Finite-size gap criteria for a 4-state chain with a matrix-product ground state

On an infinite chain with the states |0⟩, |1⟩, |2⟩, |3⟩, Ω has amplitudes ⋯A(s₁)A(s₂)⋯, where
A(0) = [[1,−1], [0,0]]
A(1) = [[0,0], [0,1]]
A(2) = [[0,1], [1,−1]]
A(3) = [[0,1], [0,1]]
In H = Σhᵢ, each h projects 2 adjacent sites on the kernel of their density matrix in Ω. Bound the bulk gap Δ.

All bounds are rounded outwards (lower ones down, upper ones up). The percentage width comes from the printed bounds, as does the percentage after “at least”, which is rounded down.

The entries of A(s₁)A(s₂) give the 2-site states that occur in Ω:
(1,1): |00⟩ − |02⟩ + |22⟩ + |32⟩
(1,2): −|00⟩ − |01⟩ + 2|02⟩ + |21⟩ − |22⟩ + |23⟩ + |31⟩ − |32⟩ + |33⟩
(2,1): |12⟩ + |20⟩ − |22⟩ + |32⟩
(2,2): |11⟩ − |12⟩ + |13⟩ − |20⟩ − |21⟩ + 2|22⟩ + |31⟩ − |32⟩ + |33⟩
They span 4 of 16 dimensions. Products of length 1 span all 2×2 matrices and 2 sites have exactly 4 zero-energy states. So on any longer stretch those differ only by their end indices, and Ω is the infinite chain's only one. The range of h is the orthogonal complement, spanned by these vectors:
|03⟩
|10⟩
|30⟩
|01⟩ + |23⟩; |11⟩ − |13⟩; |12⟩ − |20⟩; |00⟩ + |01⟩ + |02⟩; |00⟩ + |12⟩ − |32⟩; |01⟩ + |11⟩ + |21⟩; |01⟩ − |11⟩ + |31⟩; |01⟩ − |11⟩ + |33⟩; |00⟩ + |11⟩ − |12⟩ − |22⟩

H² is H plus anticommutators, and only those of overlapping terms can be negative. Projectors obey {h₁,h₂} ≥ −c(h₁ + h₂), where c² is the largest eigenvalue x < 1 of h₁h₂. Its distinct blocks with such an x above 0:
On the 61 states connected to |000⟩ h₁ and h₂ have ranks 45 and 45; x = 0.450
So c ≤ 0.671: H² ≥ (1 − 2c)H has coefficient −0.342 and fails.

Finite-size criteria. Let εₘ be the least nonzero level of m consecutive terms. Here ε₄ ≥ 0.3055, so for weights wⱼ the translates of (Σwⱼhⱼ)² sum to at least ε₄(Σwⱼ)²H/4, by Cauchy–Schwarz. That sum counts the products of terms n apart with weight qₙ = Σwⱼwⱼ₊ₙ. Compared with q₁H², it lacks only products of commuting terms, which are ≥ 0, and h² = h bounds its excess.
Knabe's flat weights: w = (1, 1, 1, 1), q = (4, 3, 2, 1), so 3H² + H ≥ (4²/4)·0.3055H, and Δ ≥ 0.074.
Gosset and Mozgunov's j(m + 1 − j): w = (2, 3, 3, 2), q = (26, 21, 12, 4), so 21H² + 5H ≥ (10²/4)·0.3055H, and Δ ≥ 0.125.

The transfer map E(X) = ΣA(s)XA(s)ᵀ is [[1,−1,−1,3], [0,0,1,0], [0,1,0,0], [1,−1,−1,3]] on X₁₁,X₁₂,X₂₁,X₂₂. From (x + 1)x(x − 1)(x − 4) = 0 its top eigenvalue is λ = 4, with left eigenvector L = [[3,−4], [−4,9]] and right R = diag(1, 1). The next in modulus is 1, so the correlation length is 0.721.

One site has density matrix [[6,4,−11,1], [4,9,−13,5], [−11,−13,29,−6], [1,5,−6,4]]/48. A single mode Σₓe^(ikx)(Oₓ − ⟨O⟩)Ω is orthogonal to Ω, so Δ is at most its energy f/S, where f and S are the Fourier sums over all x of ⟨O₀†HOₓ⟩ and of the connected Cₓ = ⟨O₀†Oₓ⟩. Cₓ and S come from unrounded values. The 9 best distinct bounds from the |s⟩⟨t|, with k the best multiple of π/2 or π/3 for each O:
O | ⟨O⟩ | C₀, C₁, C₂ | f | k | S | Δ ≤
|1⟩⟨0| | 1/12 | 17/144, −1/144, 1/288 | 0.162 − 0.00275 cos k | π | 101/720 | 1.18
|1⟩⟨1| | 3/16 | 39/256, 3/256, 0 | 0.202 − (73/7696) cos k | 0 | 45/256 | 1.10
|1⟩⟨2| | −13/48 | 0.531, −13/2304, 7/1152 | 0.697 + 0.0479 cos k | π | 0.558 | 1.17
|1⟩⟨3| | 5/48 | 167/2304, 35/2304, 5/2304 | 0.104 + (75/3848) cos k | 0 | 751/6912 | 1.14
|2⟩⟨0| | −11/48 | 167/2304, 23/2304, 5/576 | 511/5772 + (11/962) cos k | 0 | 0.1114 | 0.898
|2⟩⟨1| | −13/48 | 263/2304, −13/2304, 7/1152 | 0.127 + 0.0177 cos k | π | 181/1280 | 0.773
|2⟩⟨2| | 29/48 | 551/2304, 59/2304, 5/576 | 0.357 + 0.0104 cos k | 0 | 0.314 | 1.18
|2⟩⟨3| | −1/8 | 13/192, −1/96, 5/768 | 0.0658 − 0.00799 cos k | π | 61/576 | 0.697
|3⟩⟨3| | 1/12 | 11/144, 1/72, 1/288 | 755/7696 + 0.00522 cos k | 0 | 49/432 | 0.911
Optimizing a plane wave of one tensor B that replaces the A's on 1, 2, 3, 4 sites (12, 48, 192, 768 parameters, 3 s) gives Δ ≤ 0.2859, 0.2846, 0.2846, 0.2846 at k = π.

The lower bounds from each length follow. A semidefinite program also finds a γ for which H² − γH splits into positive m-term pieces and positive distant products, so Δ ≥ γ.
m | largest matrix | εₘ ≥ | Knabe | Gosset–Mozgunov | unknowns in the program | γ | seconds
2 | 61 | 0.3293 | none | none | 48 | 0.179 | 0.09
3 | 253 | 0.3163 | none | 0.0226 | 1656 | 0.2823 | 5
4 | 1021 | 0.3055 | 0.074 | 0.125 | – | not run | 1

So 0.2823 ≤ Δ ≤ 0.2846, a width of 0.81% of the upper bound. The level ε₄ exceeds Δ by at least 7.3%.

Multiplying A(3) by t and rebuilding h gives these brackets, from γ on 3 terms and B on 3 sites:
t | correlation length | Δ
1/3 | 0.756 | 0.218 to 0.222
1/2 | 0.751 | 0.235 to 0.238
1 | 0.721 | 0.282 to 0.285
2 | 1.08 | 0.141 to 0.146
3 | 0.753 | 0.168 to 0.192